Interstitial ordering on the simple cubic lattice, with V₁, V₂ and V₄

The infinite simple cubic lattice consists of the integer points (x, y, z), with metric R² = x² + y² + z². Each site has an occupation n = 0 or 1, and H = Σ V nᵢnⱼ, counting each pair once, with couplings labelled by symmetry class. The particles model guest atoms in the large cages of a perovskite framework, ignoring any lower symmetry of the host.

class | R² | example | pairs per site
1 | 1 | (0,0,0) to (1,0,0) | 3
2 | 2 | (0,0,0) to (1,1,0) | 6
4 | 4 | (0,0,0) to (2,0,0) | 3

Bound the least energy per site E₀ at each filling θ from 0 to 1/2, for (V₁, V₂, V₄) = (8, 4, 1), (20, 2, 5), (−8, 5, 1), (4, 2, 1) and (20, 5, 6).

With spatial averages θ = ⟨n⟩ and P = ⟨nᵢnⱼ⟩, the energy per site is E = 3V₁P₁ + 6V₂P₂ + 3V₄P₄. An inequality that holds in every state of a small cluster can be averaged over all the cluster's symmetry images. That makes it a linear constraint on these moments in any configuration, periodic or not. Below, a, b, c, … are the values on a cluster's sites, in order, and brackets give the classes of their pairs. Coexisting domains of two structures attain the chord between their points (θ, E). Kanamori's method proves a chord to be E₀ by writing E minus the chord as a sum of nonnegative terms.

For (8, 4, 1), E = 24P₁ + 24P₂ + 3P₄. A search of periodic cells suggests these structures, with moments (θ, P₁, P₂, P₄):
I: the empty lattice; (0, 0, 0, 0); E = 0
II: particles only where 3x + y + 2z ≡ 0 mod 7 (7-site cell); (1/7, 0, 0, 0); E = 0
III: particles only at (0,0,0), with periods (1,1,1), (1,−1,1), (−1,1,1) (4-site cell); (1/4, 0, 0, 1/4); E = 3/4
IV: particles only where 2x + 3y − z ≡ 0, 2 mod 6 (6-site cell); (1/3, 1/18, 1/18, 2/9); E = 10/3
V: particles only where 4x + 5y − z ≡ 0, 2, 4, 7 mod 10 (10-site cell); (2/5, 1/10, 1/10, 4/15); E = 28/5
VI: particles only where y + z ≡ 0 mod 2 (2-site cell); (1/2, 1/6, 1/6, 1/2); E = 19/2

Chord I–II is exact, as E = 24P₁ + 24P₂ + 3P₄ ≥ 0.
On the centred octahedron a (0,0,−1), b (0,−1,0), c (−1,0,0), d (0,0,0), e (1,0,0), f (0,1,0), g (0,0,1) [ad, bd, cd, de, df, dg in class 1; ab, ac, ae, af, bc, be, bg, cf, cg, ef, eg, fg in 2; ag, bf, ce in 4], the integer N = a+b+c+d+e+f+g has ⟨N⟩ = 7θ and ⟨N²⟩ = 7θ + 12P₁ + 24P₂ + 6P₄, so (N−1)(N−2) ≥ 0 gives L₁ = 1 − 7θ + 6P₁ + 12P₂ + 3P₄ ≥ 0.
Chord II–III is exact, as E − (7θ − 1) = L₁ + 18P₁ + 12P₂ ≥ 0.
On the regular tetrahedron a (0,0,0), b (1,1,0), c (1,0,1), d (0,1,1) [all pairs in class 2], N = a+b+c+d has ⟨N⟩ = 4θ and ⟨N²⟩ = 4θ + 12P₂, so (N−1)(N−2) ≥ 0 gives L₂ = 1 − 4θ + 6P₂ ≥ 0.
On the square a (0,0,0), b (1,0,0), c (0,1,0), d (1,1,0) [ab, ac, bd, cd in 1; ad, bc in 2], N = a+b+c+d has ⟨N⟩ = 4θ and ⟨N²⟩ = 4θ + 8P₁ + 4P₂, so (N−1)(N−2) ≥ 0 gives L₃ = 1 − 4θ + 4P₁ + 2P₂ ≥ 0.
On the sites of L₁, N = a+b+c+2d+e+f+g has ⟨N⟩ = 8θ and ⟨N²⟩ = 10θ + 24P₁ + 24P₂ + 6P₄, so (N−2)(N−3) ≥ 0 gives L₄ = 1 − 5θ + 4P₁ + 4P₂ + P₄ ≥ 0.
Chord III–IV is exact, as E − (31θ − 7) = L₂ + 3L₃ + 3L₄ ≥ 0.
On the sites of L₁, N = a+b+c+d+e+f+g has ⟨N⟩ = 7θ and ⟨N²⟩ = 7θ + 12P₁ + 24P₂ + 6P₄, so (N−2)(N−3) ≥ 0 gives L₅ = 3 − 14θ + 6P₁ + 12P₂ + 3P₄ ≥ 0.
Chord IV–V is exact, as E − (34θ − 8) = (1/2)L₂ + (9/2)L₃ + L₅ ≥ 0.
On the sites of L₁, N = a+b+c+2d+e+f+g has ⟨N⟩ = 8θ and ⟨N²⟩ = 10θ + 24P₁ + 24P₂ + 6P₄, so (N−3)(N−4) ≥ 0 gives L₆ = 6 − 23θ + 12P₁ + 12P₂ + 3P₄ ≥ 0.
Chord V–VI is exact, as E − (39θ − 10) = L₂ + 3L₃ + L₆ ≥ 0.

So at chemical potential μ the ground state has θ = 1/7 for 0 < μ < 7, θ = 1/4 for 7 < μ < 31, θ = 1/3 for 31 < μ < 34 and θ = 2/5 for 34 < μ < 39. A linear program at fixed θ also bounds E₀, starting from the range that the one-site moment leaves each term alone (Fréchet's inequalities). The table gives its bound at the θ of II, III, IV, V and VI as larger clusters are admitted, and the worst gap there, relative to the 13/4 by which VI beats a random arrangement with the same θ, which has E = 51/4.

θ | 1/7 | 1/4 | 1/3 | 2/5 | 1/2 | gap
each term alone (Fréchet) | 0 | 0 | 0 | 0 | 0 | 292%
plus L on ≤ 4 sites | 0 | 0 | 8/3 | 24/5 | 8 | 46%
plus L on ≤ 7 sites | 0 | 3/4 | 10/3 | 28/5 | 19/2 | 0

For (20, 2, 5), E = 60P₁ + 12P₂ + 15P₄. The candidates are:
I: θ = 0, E = 0
II: θ = 1/7, E = 0
VII: particles only at (0,0,0), (2,1,0), (1,2,0), (1,0,1), (3,1,1), (0,2,1), (1,1,2), (0,1,3), with periods (2,2,2), (2,−2,2), (−2,2,2) (32-site cell); (1/4, 0, 1/16, 0); E = 3/4
VIII: particles only where x + y − z ≡ 0 mod 3 (3-site cell); (1/3, 0, 1/6, 0); E = 2
IX: particles only where x + y + z ≡ 0 mod 2 (2-site cell); (1/2, 0, 1/2, 1/2); E = 27/2

Chord I–II is exact, as E = 60P₁ + 12P₂ + 15P₄ ≥ 0.
Chord II–VII is exact, as E − (7θ − 1) = L₁ + 54P₁ + 12P₄ ≥ 0.
Chord VII–VIII is exact, as E − (15θ − 3) = 3L₄ + 48P₁ + 12P₄ ≥ 0.
On (0,0,0), (1,0,0), (2,0,0) [ab, bc in 1; ac in 4], (a+b+c−1)(a+b+c−2) ≥ 0 gives L₇ = 1 − 3θ + 2P₁ + P₄ ≥ 0.
Chord VIII–IX is exact, as E − (69θ − 21) = 6L₃ + 15L₇ + 6P₁ ≥ 0.
So θ = 1/7 for 0 < μ < 7, θ = 1/4 for 7 < μ < 15 and θ = 1/3 for 15 < μ < 69. At θ = 1/2 the linear program's bound, with Fréchet's inequalities always kept, drops from 27/2 to 23/2 without L₃ and 6 without L₇. No other single L matters there.

For (−8, 5, 1), E = −24P₁ + 30P₂ + 3P₄. The candidates are:
I: θ = 0, E = 0
X: particles only where 2y − z ≡ 0 mod 5 (5-site cell); (1/5, 1/15, 0, 1/15); E = −7/5
XI: particles only where 3y + z ≡ 0, 1 mod 6 (6-site cell); (1/3, 1/6, 1/18, 2/9); E = −5/3
XII: particles only where z ≡ 0 mod 2 (2-site cell); (1/2, 1/3, 1/6, 1/2); E = −3/2

On the tetrahedron a (0,0,0), b (1,0,0), c (0,1,0), d (0,0,1) [ab, ac, ad in 1; bc, bd, cd in 2], N = b+c+d−a has ⟨N⟩ = 2θ and ⟨N²⟩ = 4θ − 6P₁ + 6P₂, so N(N−1) ≥ 0 gives L₈ = θ − 3P₁ + 3P₂ ≥ 0.
On a (−1,0,0), b (0,0,0), c (1,0,0), d (0,1,0), e (0,0,1) [ab, bc, bd, be in 1; ad, ae, cd, ce, de in 2; ac in 4], N = a−b+c+d+e has ⟨N⟩ = 3θ and ⟨N²⟩ = 5θ − 8P₁ + 10P₂ + 2P₄, so N(N−1) ≥ 0 gives L₉ = θ − 4P₁ + 5P₂ + P₄ ≥ 0.
Chord I–X is exact, as E + 7θ = 4L₈ + 3L₉ + 3P₂ ≥ 0.
On the sites of L₁, N = a+b+c−d+e+f+g has ⟨N⟩ = 5θ and ⟨N²⟩ = 7θ − 12P₁ + 24P₂ + 6P₄, so (N−1)(N−2) ≥ 0 gives L₁₀ = 1 − 4θ − 6P₁ + 12P₂ + 3P₄ ≥ 0.
Chord X–XI is exact, as E − (−2θ − 1) = 6L₈ + L₁₀ ≥ 0.
On the sites of L₁, N = a+b+c−2d+e+f+g has ⟨N⟩ = 4θ and ⟨N²⟩ = 10θ − 24P₁ + 24P₂ + 6P₄, so (N−1)(N−2) ≥ 0 gives L₁₁ = 1 − θ − 12P₁ + 12P₂ + 3P₄ ≥ 0.
Chord XI–XII is exact, as E − (θ − 2) = L₂ + 4L₈ + L₁₁ ≥ 0.
So θ = 1/5 for −7 < μ < −2 and θ = 1/3 for −2 < μ < 1. At θ = 1/2 the linear program's bound drops from −3/2 to −2 without L₂ and −2 without L₁₁. No other single L matters there.

For (4, 2, 1), E = 12P₁ + 12P₂ + 3P₄. The candidates are:
I: θ = 0, E = 0
II: θ = 1/7, E = 0
III: θ = 1/4, E = 3/4
XIII: particles only at (0,0,0), (2,1,0), (1,2,0), (2,0,1), (0,1,1), (1,0,2), with periods (1,1,1), (−1,3,−1), (−1,−1,3) (16-site cell); (3/8, 1/16, 1/8, 1/8); E = 21/8
VI: θ = 1/2, E = 11/2

Chord I–II is exact, as E = 12P₁ + 12P₂ + 3P₄ ≥ 0.
Chord II–III is exact, as E − (7θ − 1) = L₁ + 6P₁ ≥ 0.
Chord III–XIII is exact, as E − (15θ − 3) = 3L₄ ≥ 0.
Chord XIII–VI is exact, as E − (23θ − 6) = L₆ ≥ 0.
So θ = 1/7 for 0 < μ < 7, θ = 1/4 for 7 < μ < 15 and θ = 3/8 for 15 < μ < 23. At θ = 1/2 the linear program's bound drops from 11/2 to 39/8 without L₆. No other single L matters there.

For (20, 5, 6), E = 60P₁ + 30P₂ + 18P₄. The candidates are:
I: θ = 0, E = 0
II: θ = 1/7, E = 0
VII: θ = 1/4, E = 15/8
VIII: θ = 1/3, E = 5
XIV: particles only where 2x + 6y − z ≡ 0, 1, 4, 5, 8, 11 mod 14 (14-site cell); (3/7, 2/21, 17/84, 2/21); E = 27/2
XV: particles only where x + 2y − z ≡ 0, 1 mod 4 (4-site cell); (1/2, 1/6, 1/4, 1/6); E = 41/2

Chord I–II is exact, as E = 60P₁ + 30P₂ + 18P₄ ≥ 0.
Chord II–VII is exact, as E − ((35/2)θ − 5/2) = (5/2)L₁ + 45P₁ + (21/2)P₄ ≥ 0.
Chord VII–VIII is exact, as E − ((75/2)θ − 15/2) = (15/2)L₄ + 30P₁ + (21/2)P₄ ≥ 0.
On a (0,0,0), b (1,0,0), c (2,0,0), d (0,1,0), e (1,1,0), f (2,1,0), g (0,2,0), k (1,2,0), l (2,2,0), add these lines, whose means follow the arrows:
  −2(a + c + g + l) − 3(b + d + f + k) − 5e → −25θ
  2(be + de + ef + ek) + ab + ad + bc + cf + dg + fl + gk + kl → 16P₁
  ae + bd + bf + ce + dk + eg + el + fk → 8P₂
  ac + ag + bk + cl + df + gl → 6P₄
Over 2⁹ states the least sum is −7, so L₁₂ = 7 − 25θ + 16P₁ + 8P₂ + 6P₄ ≥ 0.
On a (0,0,−1), b (1,0,−1), c (2,0,−1), d (0,−1,0), e (1,−1,0), f (2,−1,0), g (−1,0,0), k (0,0,0), l (1,0,0), m (2,0,0), o (3,0,0), p (0,1,0), r (1,1,0), s (2,1,0), t (0,0,1), u (1,0,1), v (2,0,1), add:
  2(g + o) − 2(a + c + d + f + p + s + t + v) − 5(b + e + r + u) − 9(k + m) − 13l → −63θ
  5(kl + lm) + 4(bl + el + lr + lu) + ab + ak + bc + cm + de + dk + ef + fm + gk + kp + kt + mo + ms + mv + pr + rs + tu + uv → 44P₁
  2(be + br + eu + ru) + al + bk + bm + cl + dl + ek + em + fl + kr + ku + lp + ls + lt + lv + mr + mu → 24P₂
  5km + 2(bu + er) + ac + df + ps + tv − (gl + lo) → 11P₄
  am + ck + dm + fk + ks + kv + mp + mt − (bg + bo + eg + eo + gr + gu + or + ou) → 0, in a further class 5, with R² = 5
Over 2¹⁷ states the least sum is −17, so L₁₃ = 17 − 63θ + 44P₁ + 24P₂ + 11P₄ ≥ 0.
Chord VIII–XIV is not proved: E − ((357/4)θ − 3477/140) = (9/35)L₆ + (117/35)L₇ + (93/140)L₁₂ + (9/10)L₁₃ ≥ 0 falls 3/35 short, at moments (3/7, 3/35, 29/140, 4/35) for which no structure was found.
On the sites of L₁, N = a+b+c+3d+e+f+g has ⟨N⟩ = 9θ and ⟨N²⟩ = 15θ + 36P₁ + 24P₂ + 6P₄, so (N−4)(N−5) ≥ 0 gives L₁₄ = 10 − 33θ + 18P₁ + 12P₂ + 3P₄ ≥ 0.
On a cluster of 17 sites, optimized weights (not listed), checked on all 2¹⁷ states, give L₁₅ = 9 − 33θ + 23P₁ + 14P₂ + 3P₄ ≥ 0.
Chord XIV–XV is not proved: E − (98θ − 517/18) = (4/3)L₆ + (65/6)L₇ + (7/18)L₁₄ + (2/3)L₁₅ ≥ 0 falls 2/9 short, at moments (25/54, 17/162, 77/324, 29/162) for which no structure was found.
So θ = 1/7 for 0 < μ < 35/2 and θ = 1/4 for 35/2 < μ < 75/2. This leaves out the structures next to an unproved chord.

The searches whose results were kept took 3 s.